Density-matrix conditions for a C₁₀H₁₀ dianion with one pentagon in the Pariser–Parr–Pople model

The neutral parent is C₁₀H₁₀, with the SMILES [CH2]C(=C)C1=CC(=C)C([CH2])=C1. Its 10 carbons, numbered in that order, have one π orbital each, and the 10 bonds are 1–2–3, 4–5–6–7, 8–9, 2–4, 4–10, 6–8 and 8–10. The Hamiltonian is H = −t Σ hᵢⱼ + U Σ nᵢ↑nᵢ↓ + Σ Vᵢⱼ(nᵢ − 1)(nⱼ − 1), where hᵢⱼ = Σσ (c†ᵢσ cⱼσ + h.c.) hops along a bond. Here t = 2.4 eV and U = 8 eV. The geometry is idealized as flat, with bonds of 1.4 Å, regular rings, radial bonds from the rings and 120° angles in the chains; 1–2–4–5 is trans. The last sum has each pair of atoms once. At r Å apart, Vᵢⱼ is the screened form U/(2√(1 + 0.6117r²)) rounded to 0.01 eV, which at the shortest distances gives 2.70 eV at 1.40 Å, 1.97 eV at 2.265 Å and 1.87 eV at 2.42 Å.

We bound E₀, the lowest energy of this finite lattice model with 12 π electrons and any spin, by minimizing ⟨H⟩ under conditions that every two-electron density matrix obeys. The dual solutions are verified in interval arithmetic.

Bounds are rounded outwards (lower ones down, upper ones up). Gaps, gains and their percentages come from the printed numbers.

The Hückel levels are −5.587, −4.066, −2.400, −1.895, 0 (twice), 1.204, 2.957, 4.800 and 4.987 eV, so 12 free electrons close a shell below a gap of 1.204 eV. The best determinant found, which breaks spin symmetry with |n↑ − n↓| up to 0.69, gives E₀ ≤ −2.273 eV and a Lanczos vector of spin 0 over 44,100 determinants gives E₀ ≤ −3.834 eV, a correlation energy of 1.561 eV.

Averaged over spin rotations and the symmetry (1↔3, 5↔10, 6↔8, 7↔9), the one- and two-electron density matrices have 1358 distinct entries, which fix ⟨H⟩ and are tied by ⟨Σnᵢ⟩ = 12 and ⟨c†c(Σnᵢ − 12)⟩ = 0. Condition D asks for ⟨A†A⟩ ≥ 0 for every combination A of products cc, which gives blocks of 55 singlet and 45 triplet pairs. Alone, it lets all 66 electron pairs take the ground state of two electrons with the one-body terms divided by 11, after the products of charges are expanded. That energy is at least −2.4544 eV for a singlet and −2.4532 eV for a triplet, so E₀ ≥ 78.59 + 66×(−2.4544) = −83.4004 eV. This puts 6.52 electrons in one orbital.

Q does the same for c†c†, and G for c†c less a constant, with 100 charge and 100 spin operators. T1 and T2 ask for ⟨A†A + AA†⟩ ≥ 0 with A made of ccc or of c†cc, in which three-electron terms cancel. Here their terms lie on at most two atoms or on one of the 14 connected triples. Symmetry splits the blocks further.

conditions | largest block | seconds | E₀ ≥ | gap/correlation energy
DQ | 31 | 2.9 | −6.640 | 180%
DG | 52 | 9.2 | −5.361 | 98%
DQG | 52 | 10 | −4.336 | 32%
DQG + T1 | 60 | 13 | −4.201 | 24%
DQG + T2 terms within a bond | 52 | 10 | −4.336 | 32%
DQG + T2 terms on any two atoms | 144 | 16 | −4.257 | 27%
DQG + T1 + T2 | 186 | 24 | −4.077 | 16%

The optima found violate the missing conditions by these lowest eigenvalues, for A with a unit vector of coefficients over distinct products of spin orbitals.

optimum | Q (singlet, triplet) | G (charge, spin) | T1 (spin ½, 3/2) | T2 (spin ½, 3/2)
D | −5.0, −5.0 | −30, −33 | −4.9, −2.0 | −19, −18
DQ | imposed | −0.99, −0.13 | −0.21, −0.074 | −0.80, −0.10
DG | −0.16, −0.029 | imposed | −0.099, −0.0028 | −0.12, −0.025
DQG | imposed | imposed | −0.015, −0.0096 | −0.015, −0.0081
DQG + T1 | imposed | imposed | imposed | −0.010, −0.0069

A most violated T2 operator at the DQG optimum has 16%, 68% and 16% of its weight on one, two and three atoms. Of the 0.259 eV that T1 and T2 gain together, T1 alone brings 52% and T2 within bonds 0%. Taking one block out of DQG lowers its unrounded bound (in eV) by 1.890 for G's charge block, 0.831 for Q's singlets, 0.543 for G's spin block, 0.132 for D's singlets and 0.039 for Q's triplets, and by under 0.001 for D's triplets. Some of the uncertified optimal moments compare with the symmetry-averaged trial state's as follows.

moment | DQ | DQG | all five | trial state
⟨n₁⟩ | 1.295 | 1.362 | 1.398 | 1.428
⟨n₂⟩ | 1.150 | 1.102 | 1.106 | 1.107
⟨n₄⟩ | 1.135 | 1.086 | 1.067 | 1.051
⟨n₅⟩ | 1.193 | 1.240 | 1.240 | 1.258
⟨n₆⟩ | 1.151 | 1.099 | 1.087 | 1.073
⟨n₁↑n₁↓⟩ | 0.305 | 0.383 | 0.421 | 0.451
⟨n₂↑n₂↓⟩ | 0.211 | 0.247 | 0.259 | 0.264
⟨n₄↑n₄↓⟩ | 0.195 | 0.219 | 0.219 | 0.222
⟨n₅↑n₅↓⟩ | 0.230 | 0.307 | 0.317 | 0.342
⟨n₆↑n₆↓⟩ | 0.212 | 0.231 | 0.235 | 0.233
⟨h₁₂⟩ | 0.926 | 1.215 | 1.220 | 1.244
⟨h₂₄⟩ | 0.682 | 0.692 | 0.707 | 0.660
⟨h₄₅⟩ | 1.040 | 1.131 | 1.150 | 1.182
⟨h₅₆⟩ | 1.034 | 1.056 | 1.068 | 1.078
⟨h₆₇⟩ | 0.865 | 1.196 | 1.218 | 1.257
⟨S₁·S₂⟩ | −0.186 | −0.211 | −0.195 | −0.191
⟨S₂·S₄⟩ | −0.123 | −0.076 | −0.070 | −0.057
⟨S₄·S₅⟩ | −0.301 | −0.201 | −0.198 | −0.193
⟨S₅·S₆⟩ | −0.280 | −0.175 | −0.169 | −0.158
natural occupation 5 | 1.484 | 1.754 | 1.836 | 1.913
natural occupation 6 | 1.350 | 1.715 | 1.706 | 1.750
natural occupation 7 | 0.968 | 0.512 | 0.435 | 0.276
natural occupation 8 | 0.407 | 0.121 | 0.116 | 0.105

As the electron number N varies, the first three rungs give these lower bounds.

N | best determinant | trial spin | E₀ ≤ | DQ | DG | DQG | last gap/correlation energy
8 | −18.033 | 0 | −19.858 | −22.280 | −20.322 | −20.236 | 21%
9 | −17.929 | 1/2 | −19.746 | −23.311 | −20.653 | −20.490 | 41%
10 | −16.049 | 0 | −17.681 | −21.738 | −18.403 | −18.267 | 36%
11 | −10.454 | 1/2 | −11.900 | −15.587 | −13.178 | −12.593 | 48%
12 | −2.273 | 0 | −3.834 | −6.640 | −5.361 | −4.336 | 32%